Can He₂H₂⁵⁺ as a trapezoid hold together at any size?

Nuclei 1,2 (charge 1) are at height z = 0, 0.5a from the z axis, at azimuths 0° and 180°; nuclei 3,4 (charge 2) are at height z = 0.6a, a from the z axis, at azimuths 0° and 180°. They are held fixed. An electron in ℝ³, at distances r₁, …, r₄ from them, has H = −½Δ − 1/r₁ − 1/r₂ − 2/r₃ − 2/r₄ in atomic units. Does its ground energy E(a), plus the nuclear repulsion, ever fall below He⁺'s −2? If the charges are multiplied by t, below which t* does some size fall under the scaled atom's −2t²?

Bounds are rounded outwards (lower ones down, upper ones up), with coefficients of −1/a² rounded up and sizes after "up to" rounded down. The gap comes from the printed bounds.

The point group C₂v makes the sites within {1,2} and {3,4} equivalent. The repulsion is u/a with u = 4/0.781 + 1/1 + 4/1.62 + 4/2, which with exact distances is between 10.5 and 10.6. So He₂H₂⁵⁺ can be bound only where B = a(−2 − E) exceeds u.

Large a. For any vector field F, ‖∇ψ + Fψ‖² ≥ 0 shows that E is above the least value of W = potential + ½div F − ½F². Take F radial, of size Z(1 − r²/(0.39a)²), within 0.39a of each nucleus Z, and zero elsewhere. There the other charges Z′, at distances xa, attract by at most Φ/a + Gr/a², with Φ = Σ Z′/x and G = Σ Z′/(x(x − 0.39)). So W ≥ −Z²/2 − Φ/a − Gr/a² + (Z²r²/2 − 2Zr)/(0.39a)². Minimizing over r leaves −Z²/2 − Φ/a − (2 + 0.1521G/Z)²/(0.3042a²). Outside, W is harmonic, and it jumps up on leaving a sphere, so it is no lower. With exact distances and Φ and G rounded up, E is above the least of these:
site 1: Φ = 2/0.781 + 1/1 + 2/1.62 ≈ 4.8 and G = 2/(0.781×0.391) + 1/(1×0.61) + 2/(1.62×1.23) ≈ 9.2, giving −0.5 − 4.8/a − 38/a²;
site 3: Φ = 1/0.781 + 1/1.62 + 2/2 ≈ 2.9 and G = 1/(0.781×0.391) + 1/(1.62×1.23) + 2/(2×1.61) ≈ 4.41, giving −2 − 2.9/a − 18/a².

Small a. E rises with a (Lieb–Simon) from the united atom's −18, so B ≤ u up to a = 10.5/16 ≥ 0.65. Birman–Schwinger floors carry that on. They keep 3 shells of Sturmians a site, and overstate the attraction by giving all later shells the next one's strength, 1/4:
E(0.65) ≥ −7.13 covers a ≤ 10.5/5.13, so up to 2.
E(2) ≥ −4.61 covers a ≤ 10.5/2.61, so up to 4.
From 4 on, the large-a formula gives B ≤ 8.3 ≤ 10.5. So no size of this He₂H₂⁵⁺ is bound. With 1 and 2 shells the steps only get to 1.7 and 2.9. It takes 2 steps with 3 shells (20 ms) and 2 steps with 4 shells (40 ms).

Charges times t, at size a/t, have t² times the energy and t³ times the repulsion, so t* = sup B/u. (Below it the cluster beats one atom and bare nuclei, though it may still break up in other ways.) The floors below use 13 shells, or where starred Neumann bracketing with a sphere around each nucleus. Between rows E rises, and a²E lies above its chord, being a minimum of functions linear in a. That gives a ceiling on B throughout the stretch from the row before. The last column, from Gaussians, is uncertified.
a | E ≥ | B ≤ | B ≤, throughout | B ≈
0.3 | −10.60 | 2.58 | 3.18 | 2.58
0.6 | −7.347 | 3.21 | 3.21 | 3.21
0.9 | −5.729 | 3.36 | 3.38 | 3.35
1.2 | −4.774 | 3.33 | 3.39 | 3.32
1.5 | −4.162 | 3.25 | 3.34 | 3.23
1.8 | −3.755 | 3.16 | 3.25 | 3.12
2.4 | −3.287 | 3.09 | 3.22 | 2.99
3 | −3.044 | 3.14 | 3.19 | 2.94
3.6 | −2.902 | 3.25 | 3.27 | 2.92
4.8 | −2.754 | 3.62 | 3.67 | 2.91
6 | −2.690 | 4.14 | 4.15 | 2.90
7.2 | −2.626* | 4.51 | 4.52 | 2.90
9 | −2.461* | 4.15 | 4.57 | 2.90
12 | −2.322* | 3.87 | 4.44 | 2.90
Beyond 12, the large-a formula gives B ≤ 4.4. At a = 0.9 a Sturmian trial function has E ≤ −5.718, so B reaches 3.34. The ceiling 4.57 comes from 7.2 ≤ a ≤ 9, where B is really about 2.90, so most of the slack there is in the floors. So 3.34/10.6 ≤ t* ≤ 4.57/10.5, or t* is in [0.315, 0.436], a gap of 38% of the lower end.